The mixture A₁₀B₃ in a one-dimensional trap, with Gaussian forces

Ten bosons A of mass 1 and three bosons B of mass 4 move in ℝ, each with p²/2m + ½mx² (ħ = ω = 1). A pair at distance r has V = −exp(−r²/4) for AA, V = 0.5 exp(−r²/4) for AB and V = exp(−r²/4) for BB. E is the ground-state energy.

Bounds, including those on the pairs' levels, are rounded outwards (lower ones down, upper ones up). The gap and percentages come from the printed numbers.

The total mass is 10 + 12 = 22. Post's identity makes H − 1/2 a sum of pair terms ½wp² + ½kr² + V, with k = mm′/22 and w = (m + m′)²/(22mm′). Bazley's projection certifies their levels.
pair | number | k | w | √(wk) | first order | level ≥
AA | 45 | 1/22 | 2/11 | 0.09091 | 0.0455 − 0.8165 | −0.8503
AB | 30 | 2/11 | 25/88 | 0.22727 | 0.1136 + 0.4364 | 0.5319
BB | 3 | 8/11 | 2/11 | 0.3636 | 0.1818 + 0.9428 | 1.1144
So E ≥ 0.5 − 45 × 0.8503 + 30 × 0.5319 + 3 × 1.1144 = −18.4633.

The internal kinetic energy of A₁₀ and B₃ can be reshared, since any normalized mix of pᵢ − P/N, pⱼ − P′/N′ and two species' relative momentum is conjugate to r, with P and P′ their total momenta. A share s from N bosons of total mass M gives like pairs w = 4s/M, and n unlike pairs √w = Σ√(s(N − 1)²/Mn) + √((M + M′)²/22MM′n). A gives 0.984 (was 5/11) to AA and 0.016 (was 6/11) to AB; B gives 0.17 (was 5/11) to AB and 0.83 (was 6/11) to BB (0.37 s to optimize).
pair | w, rounded down | √(wk) | first order | level ≥
AA | 0.984 × 2/5 ≥ 0.39360 | 0.1338 | 0.0669 − 0.7590 | −0.7851
AB | [√(0.016 × 27/100) + √(0.17 × 1/90) + √(11/1800)]² ≥ 0.035104 | 0.07989 | 0.0399 + 0.4746 | 0.4982
BB | 0.83 × 1/3 ≥ 0.27666 | 0.4486 | 0.2243 + 0.9308 | 1.1437
Now E ≥ 0.5 − 45 × 0.7851 + 30 × 0.4982 + 3 × 1.1437 = −16.4524.

From above take exp(−½Σar²), with a = 0.19 for AA, 0.058 for AB and 0.55 for BB. A pair has ⟨r²⟩ = (1/2)R and ⟨exp(−r²/4)⟩ = (1 + R/4)^(−1/2), where R is its resistance in a network of conductances a. Modes within A have stiffness 10 × 0.19 + 3 × 0.058 = 2.074 and within B have stiffness 10 × 0.058 + 3 × 0.55 = 2.23. Energies are rounded up.
pair | R | (1/4)a(1/m + 1/m′) | (1/4)kR | ⟨V⟩ | all such pairs
AA | 2/2.074 ≈ 0.96432 | 0.095000 | 0.010959 | −0.897635 | −35.625420
AB | (9/10)/2.074 + (2/3)/2.23 + 1/1.740 ≈ 1.30761 | 0.018125 | 0.059437 | 0.434061 | 15.348690
BB | 2/2.23 ≈ 0.89686 | 0.068750 | 0.163066 | 0.903798 | 3.406842
With the centre of mass, E ≤ −16.3698.

So −16.4524 ≤ E ≤ −16.3698. The gap 0.0826 is 0.15% of the trial state's Σ|⟨V⟩| = 56.1, and resharing closed 96% of Post's. Gaussians of the unrounded widths overshoot the reshared levels by totals of 0.0209 for AA, 0.0603 for AB and 0.0008 for BB, leaving 0.0006 for the trial state's extra kinetic energy and rounding. Attraction wins, as E is below the free 6.5. Without the trap this state has internal energy −19.635 or less, so some of the atoms bind by themselves.

Changing only AB gives:
V for AB | A's share to AB | Post | reshared | upper
−0.5 exp(−r²/4) | 0.22 | −44.384 | −43.653 | −43.632
0.25 exp(−r²/4) | 0.063 | −24.575 | −23.051 | −23.029
exp(−r²/4) | 0.13 | −8.504 | −7.224 | −4.578